A ladder of bounds on the lowest ¹Σ⁺, ³Σ⁺ and ³Π levels of NeN¹⁵⁺ at R = 1 bohr

Two electrons move in the continuum around fixed nuclei: Ne and N are a distance R apart, where R = 1. In atomic units Ĥ = h₁ + h₂ + 1/r₁₂, with h = −∇²/2 − 10/r_Ne − 7/r_N. Energies omit the nuclear repulsion, 70/1 = 70. The point group is C∞v, of whose rotations about the z axis only multiples of 45° are used to sort the states. In each of the sectors ¹Σ⁺ (totally symmetric), ³Σ⁺ and ³Π (transforming like x), the levels are E₀ ≤ E₁ ≤ …, with each multiplet counted once. Enclose E₀.

Bounds are rounded outwards (lower ones and ρ down, upper ones up). Percentage gaps come from the printed numbers.

The simplest bound unites the centres. With the hydrogen-like g_A = −∇²/2 − 17/r_A, h = (10/17)g_Ne + (7/17)g_N, so dropping the repulsion and filling each g's shells gives at least −289 for singlets (1s²) and −180.625 for triplets (1s 2s). The states of h below −8.2 are counted by the eigenvalues above 1 of its Birman–Schwinger kernel. Expanding that in 1300 Sturmians, with a bound on the rest, shows that eigenvalue number 23 is at most 0.974, so there are only 22: 8×σ + 5×π + 2×δ. Gaussian orbitals |i⟩ approximate those, and 5×σ + 2×π more allow for correlation. Bounds on their residuals prove h ≥ Σ eᵢ|i⟩⟨i| − 8.2(1 − P), where P projects on all 31. These are the main ones used below, with their radius about the centre of charge, their mean inverse distance from each kind of centre (which shows where they sit) and their e:

orbital | √⟨r²⟩ | ⟨1/r_Ne⟩ | ⟨1/r_N⟩ | e
1σ | 0.444 | 10.00 | 1.00 | −57.061
2σ | 0.620 | 1.03 | 6.93 | −34.623
3σ | 0.472 | 2.43 | 1.79 | −21.640
1π | 0.626 | 2.44 | 1.07 | −19.435
4σ | 0.84 | 2.60 | 0.79 | −17.898
2π | 0.79 | 1.27 | 1.85 | −15.051
5σ | 1.1 | 0.86 | 1.86 | −13.483
3π | 1.2 | 1.20 | 0.77 | −10.329
4π | 1.0 | 1.21 | 1.27 | −10.087

¹Σ⁺ has 13·14/2 (σ⊗σ) + 7·8/2 (π⊗π) + 2·3/2 (δ⊗δ) = 122 configurations. ³Σ⁺ has 13·12/2 (σ⊗σ) + 7·6/2 (π⊗π) + 2·1/2 (δ⊗δ) = 100 configurations. ³Π has 13·7 (σ⊗π) + 7·2 (π⊗δ) = 105 configurations. Without repulsion a configuration has its bare energy, the sum of its e. A state with an electron outside P is only known to lie above −57.061 − 8.2 = −65.261, a ceiling on every bound from these orbitals. Bazley's projection restores part of the repulsion: by Cauchy–Schwarz, 1/r₁₂ is at least the operator that is (Q r₁₂ Q)⁻¹ on a set Q of configurations and 0 elsewhere, so that replacement lowers every level.

Alone in Q, a configuration is lifted by 1/⟨r₁₂⟩, which is less than its true ⟨1/r₁₂⟩, while the others stay at their bare energies. The lowest few are:

sector | configuration | bare | ⟨r₁₂⟩ | bare + 1/⟨r₁₂⟩ | ⟨1/r₁₂⟩
¹Σ⁺ | (1σ)² | −57.061 − 57.061 = −114.122 | 0.2187 | −109.55 | 6.25
¹Σ⁺ | 1σ 2σ | −57.061 − 34.623 = −91.684 | 1.006 | −90.69 | 1.03
¹Σ⁺ | 1σ 3σ | −57.061 − 21.640 = −78.701 | 0.5715 | −76.95 | 2.41
¹Σ⁺ | 1σ 4σ | −57.061 − 17.898 = −74.959 | 0.5517 | −73.15 | 2.53
³Σ⁺ | 1σ 2σ | −57.061 − 34.623 = −91.684 | 1.006 | −90.69 | 1.03
³Σ⁺ | 1σ 3σ | −57.061 − 21.640 = −78.701 | 0.5907 | −77.01 | 2.05
³Σ⁺ | 1σ 4σ | −57.061 − 17.898 = −74.959 | 0.5689 | −73.20 | 2.10
³Σ⁺ | 1σ 5σ | −57.061 − 13.483 = −70.544 | 1.315 | −69.78 | 0.848
³Π | 1σ 1π | −57.061 − 19.435 = −76.496 | 0.5527 | −74.69 | 2.21
³Π | 1σ 2π | −57.061 − 15.051 = −72.112 | 0.9861 | −71.10 | 1.22
³Π | 1σ 3π | −57.061 − 10.329 = −67.390 | 1.093 | −66.48 | 1.15
³Π | 1σ 4π | −57.061 − 10.087 = −67.148 | 1.065 | −66.21 | 1.18

With Q made of all configurations of the lowest orbitals (8.6 s in all), each sector's first two levels are bounded as follows:

orbitals | size of Q in ¹Σ⁺ | E₀ ≥ | E₁ ≥ | size of Q in ³Σ⁺ | E₀ ≥ | E₁ ≥ | size of Q in ³Π | E₀ ≥ | E₁ ≥
1 | 1 | −109.551 | −91.684 | 0 | −91.684 | −78.701 | 0 | −76.496 | −72.112
2 | 3 | −109.550 | −90.690 | 1 | −90.691 | −78.701 | 0 | −76.496 | −72.112
3 | 6 | −109.485 | −90.676 | 3 | −90.678 | −76.988 | 0 | −76.496 | −72.112
5 | 7 | −109.477 | −90.676 | 3 | −90.678 | −76.988 | 3 | −74.684 | −72.112
8 | 13 | −109.393 | −90.674 | 7 | −90.675 | −76.975 | 8 | −74.623 | −71.034
12 | 25 | −109.367 | −90.667 | 16 | −90.669 | −76.893 | 14 | −74.620 | −71.033
22 | 54 | −109.328 | −90.666 | 39 | −90.668 | −76.869 | 50 | −74.552 | −70.970
25 | 84 | −109.247 | −90.659 | 66 | −90.660 | −76.806 | 65 | −74.551 | −70.969
31 | 122 | −108.693 | −90.656 | 100 | −90.658 | −76.748 | 105 | −74.432 | −70.919

For a normalized ψ of K symmetrized correlated Gaussians, λ = ⟨Ĥ⟩ is an upper bound and r = (Ĥ − λ)ψ is the residual. If λ < ρ ≤ E₁, then (Ĥ − E₀)(Ĥ − ρ) ≥ 0, which gives Temple's E₀ ≥ λ − ‖r‖²/(ρ − λ). Even with half its kinetic energy, h is certified to stay above −122. So with T the electrons' kinetic energy and any s > 0, Ĥ + c ≥ (T + s)/2 for c = 244 + s/2. Dividing the product by Ĥ + c discounts the residual's short wavelengths, and gives the weighted bound E₀ ≥ λ − μ(ρ + c)/(ρ − λ) for a certified μ ≥ 2⟨r|(T + s)⁻¹|r⟩. Both norms are rounded up far enough to cover the rounding of λ.

¹Σ⁺ has ρ = −90.66, s = 50 and c = 269:

K | λ | ‖r‖² | μ | Temple's bound | weighted bound | seconds
2 | −105.816 | 5070 | 4.67 | −440.4 | −160.768 | 0.06
4 | −107.436 | 3440 | 1.17 | −312.5 | −119.874 | 0.1
8 | −107.898 | 1130 | 0.0885 | −173.5 | −108.814 | 0.2
16 | −107.9306 | 522 | 0.00937 | −138.2 | −108.0274 | 0.4
32 | −107.93402 | 242 | 0.000861 | −122.0 | −107.94291 | 0.9
64 | −107.934332 | 64.6 | 3.76×10⁻⁵ | −111.68 | −107.934721 | 2.3
128 | −107.9343441 | 51.2 | 4.56×10⁻⁶ | −110.90 | −107.9343912 | 6.7

In the last row ρ − λ = 17.2743441, so the weighted bound subtracts 4.56×10⁻⁶·178.34/17.2743441 ≤ 0.0000471.

³Σ⁺ has ρ = −76.75, s = 50 and c = 269:

K | λ | ‖r‖² | μ | Temple's bound | weighted bound | seconds
2 | −85.438 | 3550 | 7.59 | −494.1 | −253.392 | 0.03
4 | −89.261 | 2720 | 2.42 | −306.7 | −126.448 | 0.05
8 | −90.339 | 1730 | 0.511 | −217.7 | −97.569 | 0.1
16 | −90.567 | 801 | 0.0686 | −148.6 | −91.522 | 0.3
32 | −90.5953 | 307 | 0.00520 | −112.8 | −90.6676 | 0.9
64 | −90.59755 | 111 | 0.000339 | −98.62 | −90.60226 | 1.9
128 | −90.597679 | 46.1 | 2.55×10⁻⁵ | −93.93 | −90.598034 | 6.5

In the last row ρ − λ = 13.847679, so the weighted bound subtracts 2.55×10⁻⁵·192.25/13.847679 ≤ 0.000355.

³Π has ρ = −70.92, s = 50 and c = 269 (its Gaussians also reach ³Φ, which Bazley's bound puts above −65.261):

K | λ | ‖r‖² | μ | Temple's bound | weighted bound | seconds
4 | −73.632 | 2050 | 1.05 | −829.6 | −150.323 | 0.09
8 | −74.120 | 1280 | 0.309 | −474.2 | −93.248 | 0.2
16 | −74.291 | 638 | 0.0676 | −263.6 | −78.264 | 0.4
32 | −74.322 | 258 | 0.00736 | −150.2 | −74.751 | 1
64 | −74.3250 | 128 | 0.00134 | −112.0 | −74.4030 | 2.4
128 | −74.3254 | 58.8 | 0.000347 | −91.6 | −74.3456 | 7.1
256 | −74.32556 | 55.1 | 7.79×10⁻⁵ | −90.6 | −74.33010 | 25

In the last row ρ − λ = 3.40556, so the weighted bound subtracts 7.79×10⁻⁵·198.08/3.40556 ≤ 0.00454.

Here are the lower bounds together. In brackets is each one's gap to the best upper bound, relative to the ionization energy (the ion's ground energy, from a separate trial function, less this level's upper bound: −57.011 + 107.934 = 50.923 for ¹Σ⁺, −57.011 + 90.597 = 33.586 for ³Σ⁺, −57.011 + 74.325 = 17.314 for ³Π).

method | ¹Σ⁺ | ³Σ⁺ | ³Π
united centres | −289 (356%) | −180.625 (268%) | −180.625 (614%)
bare | −114.122 (12%) | −91.684 (3.2%) | −76.496 (13%)
Bazley, one configuration | −109.551 (3.2%) | −90.691 (0.28%) | −74.687 (2.1%)
Bazley, 31 orbitals | −108.693 (1.5%) | −90.658 (0.18%) | −74.432 (0.61%)
Temple | −110.90 (5.8%) | −93.93 (9.9%) | −90.6 (94%)
weighted | −107.9343912 (0.000092%) | −90.598034 (0.0011%) | −74.33010 (0.026%)
E₀ ∈ | [−107.9343912, −107.9343441] | [−90.598034, −90.597679] | [−74.33010, −74.32556]

³Σ⁺ − ¹Σ⁺ is in [17.3363101, 17.3367122], and the first row whose bound on ³Σ⁺ proves that order is "bare". ³Π − ¹Σ⁺ is in [33.6042441, 33.6088312], and the first row whose bound on ³Π proves that order is "bare". Adding 70 for the centres puts ¹Σ⁺ above −37.935, at least 55.912 above separated ground-state Ne⁸⁺ + N⁷⁺ (at most −(10 − 5/16)² ≤ −93.847, by a screened 1s² trial function). Adding 70 for the centres puts ³Σ⁺ above −20.599, at least 53.901 above separated ground-state Ne⁹⁺ + N⁶⁺ (−50 − 49/2 = −74.5). The lowest triplet is ³Σ⁺, as the same methods give ³Π ≥ −74.33010, ³Δ ≥ −67.521 and at least −65.261 in every other sector. The last trial functions have these means, which are not bounds (Σ runs over the electrons, and equivalent centres are averaged):

state | kinetic energy | r₁₂ | 1/r₁₂ | Σ1/r_Ne | Σ1/r_N
¹Σ⁺ | 93.818 | 0.230 | 5.933 | 19.363 | 2.008
³Σ⁺ | 74.210 | 1.01 | 1.025 | 11.021 | 7.946
³Π | 60.274 | 0.610 | 2.019 | 12.163 | 2.141